Bounds from closed walks for the Hubbard model on a two-dimensional net with four-rings, 8-rings and five sites per cell at n = 1

Spin-½ electrons move on an infinite two-dimensional lattice with sites A, B, C, D and E in each cell. Each cell's bonds, with the far end's cell offset in brackets, are of four types:
  α: A–B, A–E, B–C(0,1), E–C(0,1), with t = 1
  β: B–D, D–E, with t = 1
  γ: B–E(1,0), with t = 1
  δ: A–C, with t = 2
Coordination numbers are 3 for A and C, 4 for B and E, and 2 for D.

  H = −Σ_bonds t T_ij + Σ_sites U d_i,

with T_ij = Σ_σ (c†_iσ c_jσ + h.c.), n_i = n_i↑ + n_i↓ and d_i = n_i↑ n_i↓. Here U = 8. There is n = 1 electron per site, and e is the ground-state energy per site. What do closed walks prove about e and ⟨d⟩?

Bounds are rounded outwards (lower ones down, upper ones up). Gaps come from the printed bounds, as does the percentage after “at least”, which is rounded down.

The Langer–Mattis bound. The lattice is bipartite, so averaging over particle–hole conjugation makes every ⟨n_iσ⟩ = ½. Then b_iσ = (2n_i,−σ − 1)c_iσ has {b, b†} = 1 and ⟨{c, b†}⟩ = 0, so c and b obey Pauli's principle as two orbitals would. Since d = (c†b + b†c)/4 + n_σ/2, H is quadratic in them apart from U/4 per site, and a level ε of the hopping matrix gives the block [[ε, 1], [1, 0]] for each spin. Filling the negative levels gives
  e ≥ 2 − avg √(ε² + 4),
where avg is the mean over that matrix's spectrum. The Fermi sea in a staggered magnetic field ±Δ has ⟨d_i⟩ = ¼ − m_i², m_i being its staggered shift of ⟨n_i↑⟩. With |U|m² ≥ 2Δm − Δ²/|U|,
  e ≤ 2 + Δ²/8 − avg √(ε² + Δ²).

At wave vector k the levels solve ε⁵ − 11ε³ + (6 cos k₁ + 8 cos k₂)ε² + (12 − 4 cos(k₁ + k₂) − 4 cos(k₁ − k₂))ε − 8 cos k₁ = 0. Let w count the walks of j steps to each site, weighted by the product of their t. Then Σw², averaged over the start, is M_2j = avg ε^2j.
  From A (and likewise C), by j:
    1: 2 on C; 1 on B, E. Σw² = 6.
    2: 6 on A; 2 on B(0,−1), E(0,−1), D, C(0,1); 1 on B(−1,0), E(1,0). Σw² = 54.
    3: 16 on C; 11 on B, E; 4 on A(0,−1), D(0,−1), A(0,1); 2 on B(−1,−1), E(1,−1); 1 on A(−1,0), D(−1,0), C(−1,1), A(1,0), D(1,0), C(1,1). Σw² = 560.
    4: 54 on A; 30 on C(0,1); 26 on B(0,−1), E(0,−1); 22 on D; 14 on B(−1,0), E(1,0); 8 on C(0,−1); 4 on C(−1,0), B(0,1), E(0,1), C(1,0); 3 on E(−1,0), B(1,0); 2 on A(−1,−1), D(−1,−1), A(−1,1), A(1,−1), D(1,−1), A(1,1). Σw² = 6214.
  From B (and likewise E), by j:
    1: 1 on A, D, C(0,1), E(1,0). Σw² = 4.
    2: 4 on B; 3 on E; 2 on C, A(0,1); 1 on A(1,0), D(1,0), C(1,1). Σw² = 36.
    3: 11 on A, C(0,1); 7 on D, E(1,0); 3 on B(−1,0), B(1,0); 2 on B(0,−1), E(0,−1), B(0,1), E(0,1), C(1,0), A(1,1). Σw² = 382.
    4: 36 on B; 32 on E; 26 on C, A(0,1); 14 on A(1,0), C(1,1); 10 on D(1,0); 4 on A(0,−1), D(0,−1), D(0,1), C(0,2), E(1,−1), E(1,1); 3 on A(−1,0), D(−1,0), C(−1,1), E(2,0); 2 on B(−1,−1), B(−1,1), B(1,−1), B(1,1). Σw² = 4312.
  From D, by j:
    1: 1 on B, E. Σw² = 2.
    2: 2 on A, D, C(0,1); 1 on B(−1,0), E(1,0). Σw² = 14.
    3: 7 on B, E; 4 on C, A(0,1); 1 on A(−1,0), D(−1,0), C(−1,1), A(1,0), D(1,0), C(1,1). Σw² = 136.
    4: 22 on A, C(0,1); 14 on D; 10 on B(−1,0), E(1,0); 4 on B(0,−1), E(0,−1), B(0,1), E(0,1); 3 on E(−1,0), B(1,0); 2 on C(−1,0), A(−1,1), C(1,0), A(1,1). Σw² = 1462.
    5: 68 on B, E; 52 on C, A(0,1); 17 on 4 sites; 13 on D(−1,0), D(1,0); 8 on 4 sites; 6 on 4 sites; 3 on B(−2,0), E(2,0); 2 on 4 sites. Σw² = 16584.
Carried on to j = 6, this gives M_2 = (2 × 6 + 2 × 4 + 2)/5 = 4.4, M_4 = (2 × 54 + 2 × 36 + 14)/5 = 38.8, M_6 = (2 × 560 + 2 × 382 + 136)/5 = 404, M_8 = (2 × 6214 + 2 × 4312 + 1462)/5 = 4502.8, M_10 = 52306.4 and M_12 = 625933.6.

In x = ε², the square root has negative even derivatives and positive odd ones. So Gauss's quadrature overestimates its mean, and Radau's, with an extra node at x = 0, underestimates it.
  One Gauss node, at M_2: e ≥ 2 − √(4.4 + 4) ≥ −0.8983.
  One Radau node, at M_4/M_2 = 97/11 with weight M_2²/M_4 = 242/485, and Δ = 3.5: 2 + 1.53125 − (243/485) × 3.5 − (242/485)√(97/11 + 12.25) gives e ≤ −0.5126.
More nodes are zeros of the orthogonal polynomials P_(j+1) = εP_j − a_j P_(j−1), with a_j = 4.4, 243/55, 35/11, 605/189, 48247/10395, ≈2.9685. Numbers marked ≈ are rounded from exact fractions, which the later steps use. An equation with ≈ has rounded coefficients, and the nodes solve the exact one. Each sum is of weight × square root, and its bound is certified from unrounded values.
  Gauss, to M_6: x² − 12x + 14 = 0 at 1.30958 and 10.69042; 0.67056 × 2.30425 + 0.32944 × 3.83281 ≈ 2.80782, so e ≥ −0.8079.
  Radau, to M_8, Δ = 3.5: 189x² − 2873x + 7981 = 0 at 3.65838 and 11.54268; 0.33492 × 3.50000 + 0.41561 × 3.98853 + 0.24947 × 4.87777 ≈ 4.04675, so e ≤ −0.5155.
  Gauss, to M_10: 1485x³ − 29466x² + 145417x − 96494 = 0 at 0.78285, 6.73448 and 12.32509; 0.55231 × 2.18697 + 0.27729 × 3.27635 + 0.17040 × 4.04043 ≈ 2.80487, so e ≥ −0.8049.
  Radau, to M_12, Δ = 3.5: x³ − 22.811x² + 143.05x − 190.33 ≈ 0 at 1.81306, 8.20769 and 12.79016; 0.22058 × 3.50000 + 0.40219 × 3.75007 + 0.25184 × 4.52302 + 0.12539 × 5.00401 ≈ 4.04680, so e ≤ −0.5155.
Walks of 16, 24 or 32 steps give −0.8047 ≤ e ≤ −0.5155, in <0.1 s. By Radau's rule the lower formula is at most −0.8046.

Anderson's bound instead spreads one cell of H − μN over equivalent terms of an operator h on the sites A00 B00 C00 D00 E00 E10, numbered from 1, and takes its lowest level over all particle numbers. Sites are named by position, so B10 is site B of cell (1,0). The best weights, at μ = 4, round to
  h = −2.48 T_12 − 1.52 T_15 − 1.42 T_24 − 0.58 T_45 − T_26 − 2 T_13 + 14.92 d_1 + 1.08 d_3 + 14.3 d_2 + 2.06 d_5 − 0.36 d_6 + 8 d_4 − 7.46 n_1 − 0.54 n_3 − 7.15 n_2 − 1.03 n_5 + 0.18 n_6 − 4 n_4.
With 0, 1, 2, … electrons the lowest levels are about 0.00, −10.36, −17.76, −21.51, −23.28, −23.94, −24.049, −23.94, −23.28, −21.51, −17.76, −10.36, 0.00. The proved minimum gives e ≥ [−24.0492 + 4 × 5]/5 ≥ −0.8099.
Below, U varies, and the best bounds' gap is relative to |upper bound|.
U | Langer–Mattis | cluster | upper bound | gap
2 | −1.3856 | −1.6075 | −1.2752 | 8.7%
4 | −1.1272 | −1.2588 | −0.8873 | 27%
8 | −0.8047 | −0.8099 | −0.5155 | 56%
16 | −0.4917 | −0.4324 | −0.2703 | 60%
32 | −0.2663 | −0.2157 | −0.1368 | 58%
The cluster is better at U = 16 and 32. At large U the two formulas tend to −8.8/|U| and −4.4/|U|.

At U = 8, a matrix-product state of bond dimension 120 on independent strips improves the upper bound to −0.6186, so at least 35% of the gap between the two 32-step bounds lies on the upper side. Thus −0.8047 ≤ e ≤ −0.6186. The lower bound comes from walks of 32 steps, by a separate certificate that is not shown. Since e is concave in U with slope ⟨d⟩, the chord to U = 16 gives ⟨d⟩ ≥ (−0.4324 + 0.6186)/8 ≥ 0.023, and that to U = 4 gives ⟨d⟩ ≤ (−0.6186 + 1.1272)/4 ≤ 0.128. Uncertified, the lower formula's slope is 0.060, and the best trial state has 0.060.